Boundary terms in a cluster bound for the Kondo–Hubbard model on the Union Jack lattice at n = 1

Spin-½ electrons move on an infinite two-dimensional lattice with sites A and B in each cell. Each site i also has a localized spin ½, labelled i′. Each cell's bonds, with the far end's cell offset in brackets, are of two types:
  α (half-diagonals): A–B, B–A(1,0), B–A(0,1), B–A(1,1), with t = 1
  β (sides): A–A(1,0), A–A(0,1), with t = 0.25
Coordination numbers are 8 for A, and 4 for B.

  H = −Σ_bonds t T_ij + Σ_sites [U d_i + J_K S_i·S_i′],

with T_ij = Σ_σ (c†_iσ c_jσ + h.c.), n_i = n_i↑ + n_i↓, d_i = n_i↑ n_i↓ and S_i the spin at i. Here U = 4 and J_K = 2. There is n = 1 electron per site, and e is the ground-state energy per site.

Take the cluster A00 B00 A01 A10, with sites numbered 1 to 4 in that order. Sites are named by position, so B10 is site B of cell (1,0). Which equalities between the means of equivalent operators raise its lower bound on e most, starting from equal weights?

Bounds are rounded outwards (lower ones down, upper ones up). Gaps and percentages come from the printed numbers.

Averaging a ground state over the lattice's symmetries keeps its energy and gives equivalent terms equal means. So if a cluster operator h has the same total coefficient, for each type of term, as one cell of H − μ Σ n_i, then 2e − 2μ = ⟨h⟩, which is at least the lowest level λ of h over all sectors of particle number and Sᶻ. Each bound has its own best μ, and a cluster's means refer to a mixture of the lowest states of h with the right density. The cluster has the bonds α 12 23 24, β 13 14. Equal weights give
  h = −(4/3)(T_12 + T_23 + T_24) − 0.25(T_13 + T_14) + (2/3)(S_1·S_1′ + S_3·S_3′ + S_4·S_4′) + (4/3)(d_1 + d_3 + d_4) + 2 S_2·S_2′ + 4 d_2 − μ[(1/3)(n_1 + n_3 + n_4) + n_2],
and e ≥ −2.28074 at μ ≈ 2.29. The largest sector has 346 states.

Upper bounds come from trial states. Uncorrelated sites, filled at random so as to minimize just the on-site terms, have energy −1.5. A Fermi sea among frozen local spins (hardly any net spin) gives e ≤ −1.17286. Separate strips holding 2/3 of the bonds, in matrix-product states of bond dimension 120, give e ≤ −1.73624. A gap is the distance from a lower bound to −1.73624, relative to the energy −1.5 + 1.73624 = 0.23624 gained over the uncorrelated sites.

If operators F and G are equivalent in the lattice, a multiple of F − G may be added to h, and the best one forces ⟨F⟩ = ⟨G⟩. Below, operators are averaged over the permutations generated by (3 4). We write X_ij = Σ_σ (c†_iσ c_jσ + h.c.) n_i,−σ, Y_ij = Σ_σ (c†_iσ c_jσ + h.c.)(n_i,−σ − n_j,−σ)² and S_ij = ½ c†_i σ c_j + h.c. (σ being the Pauli matrices). For the five types of operator whose means disagree most, among simple ones on up to three orbitals, imposing just the most violated relation gives
  S_1′·S_12 − S_3′·S_23, with mean 0.029: e ≥ −2.28016;
  n_1 S_1′·S_2′ − n_3 S_2′·S_3′, with mean 0.017: e ≥ −2.28067;
  n_3 S_2·S_3′ − n_1 S_1′·S_2, with mean 0.013: e ≥ −2.28040;
  Y_23 − Y_12, with mean 0.010: e ≥ −2.28073;
  n_2 S_1′·S_2′ − n_2 S_2′·S_3′, with mean 0.010: e ≥ −2.28072.
Each step below makes such trials and keeps the best, reoptimizing all coefficients. An arrow is a translation, and ~ another symmetry.
step | F | G | their sites | ⟨F⟩, ⟨G⟩ before | both after | lower bound | its rise as a share of the starting gap
1 | S_1′·S_12 | S_3′·S_23 | A00 B00 ~ A01 B00 | 0.041, 0.012 | 0.022 | −2.28016 | 0.1%
2 | S_2′·S_12 | S_2′·S_23 | B00 A00 ~ B00 A01 | 0.031, 0.004 | 0.013 | −2.27758 | 0.5%
3 | n_3 T_12 | n_1 T_23 | A01 A00 B00 ~ A00 B00 A01 | 0.860, 0.812 | 0.830 | −2.27724 | 0.1%
4 | X_32 | X_12 | A01 B00 ~ A00 B00 | 0.433, 0.418 | 0.428 | −2.27554 | 0.3%
5 | n_1 S_1′·S_2′ | n_3 S_2′·S_3′ | A00 B00 ~ A01 B00 | −0.246, −0.272 | −0.264 | −2.27511 | 0.1%
6 | S_3′·S_12 | S_1′·S_23 | A01 A00 B00 ~ A00 B00 A01 | −0.005, −0.010 | −0.009 | −2.27487 | 0.04%
7 | S_1′·S_13 | S_3′·S_13 | A00 A01 ~ A01 A00 | 0.161, 0.149 | 0.156 | −2.27479 | 0.01%

At step 4 the largest mismatch, 0.018 between Y_23 and Y_12, would have gained 0.00072, against 0.00170 for the one kept. Steps 1, 2, 3, 4, 5, 6 and 7 bring in operators that h did not contain. Rounded to three decimals, the final certificate, at μ = 2.303, adds to h
  1.055(S_1′·S_12 − S_3′·S_23) + 0.103(S_2′·S_12 − S_2′·S_23) + 0.408(n_3 T_12 − n_1 T_23) + 0.789(X_32 − X_12) + 0.05(n_1 S_1′·S_2′ − n_3 S_2′·S_3′) + 0.21(S_3′·S_12 − S_1′·S_23) + 0.027(S_1′·S_13 − S_3′·S_13).
With 0, 1, 2, … electrons the lowest levels are about 0.00, −5.28, −7.67, −8.49, −9.156, −8.81, −7.65, −5.83, −1.30. The proved minimum gives e ≥ [−9.15557 + 2.303 × 2]/2 ≥ −2.27479.

Optimizing the weights of H's terms imposes 4 relations and gives −2.28036. Whole families (on any orbitals, primed or not), with P_ij = c†_i↑ c†_i↓ c_j↓ c_j↑ + h.c. and R_kij = c†_k↑ c†_k↓ (c_i↓ c_j↑ + c_j↓ c_i↑) + h.c., add to that:
family | more relations | lower bound | share of that gap closed
+ S_k·S_ij | 5 | −2.27455 | 1.1%
+ n_k S_i·S_j | 14 | −2.27467 | 1.0%
+ d_k S_i·S_j | 14 | −2.27515 | 1.0%
+ X_ij | 3 | −2.27753 | 0.5%
+ d_i d_j | 1 | −2.27980 | 0.1%
+ n_i d_j | 3 | −2.27992 | 0.1%
+ S_i·S_j | 5 | −2.27992 | 0.1%
+ n_k T_ij | 1 | −2.28002 | 0.1%
+ the families on up to two orbitals together | 15 | −2.27654 | 0.7%
+ the families on up to three orbitals together | 51 | −2.27450 | 1.1%
The single families' largest mismatches at the optimized weights are S_1′·S_12 0.036 against S_3′·S_23 0.013; n_1 S_1′·S_2′ −0.252 against n_3 S_2′·S_3′ −0.267; d_1 S_1′·S_2′ −0.028 against d_3 S_2′·S_3′ −0.035; X_12 0.432 against X_32 0.424; d_2 d_3 0.0005 against d_1 d_2 0.00004; n_3 d_1 0.056 against n_1 d_3 0.055; S_2·S_3 −0.155 against S_1·S_2 −0.160; n_3 T_12 0.833 against n_1 T_23 0.827.
The families d_k T_ij, P_ij, n_i n_j, R_kij and Y_ij, with five relations in all, gain next to nothing alone and have no row. The last row took 0.7 s from a warm start, and the seven chosen relations reach 95% of its gain over their starting point.

The gap 0.53826 of the best bound splits among the terms of H by the difference of their uncertified means:
term | coefficient per site | mean in the bound | in the best trial state | part of the gap
S_i·S_i′ on A | 1 | −0.595 | −0.685 | −0.090
d_i on A | 2 | 0.065 | 0.035 | −0.060
S_i·S_i′ on B | 1 | −0.379 | −0.687 | −0.308
d_i on B | 2 | 0.134 | 0.033 | −0.202
T_ij on α bonds | −2 | 0.843 | 0.246 | 1.194
T_ij on β bonds | −0.25 | 0.048 | 0.034 | 0.004

Result: −2.27450 ≤ e ≤ −1.73624, a gap of 228%. The lower bound comes from adding the families on up to three orbitals together, by a separate certificate that is not shown.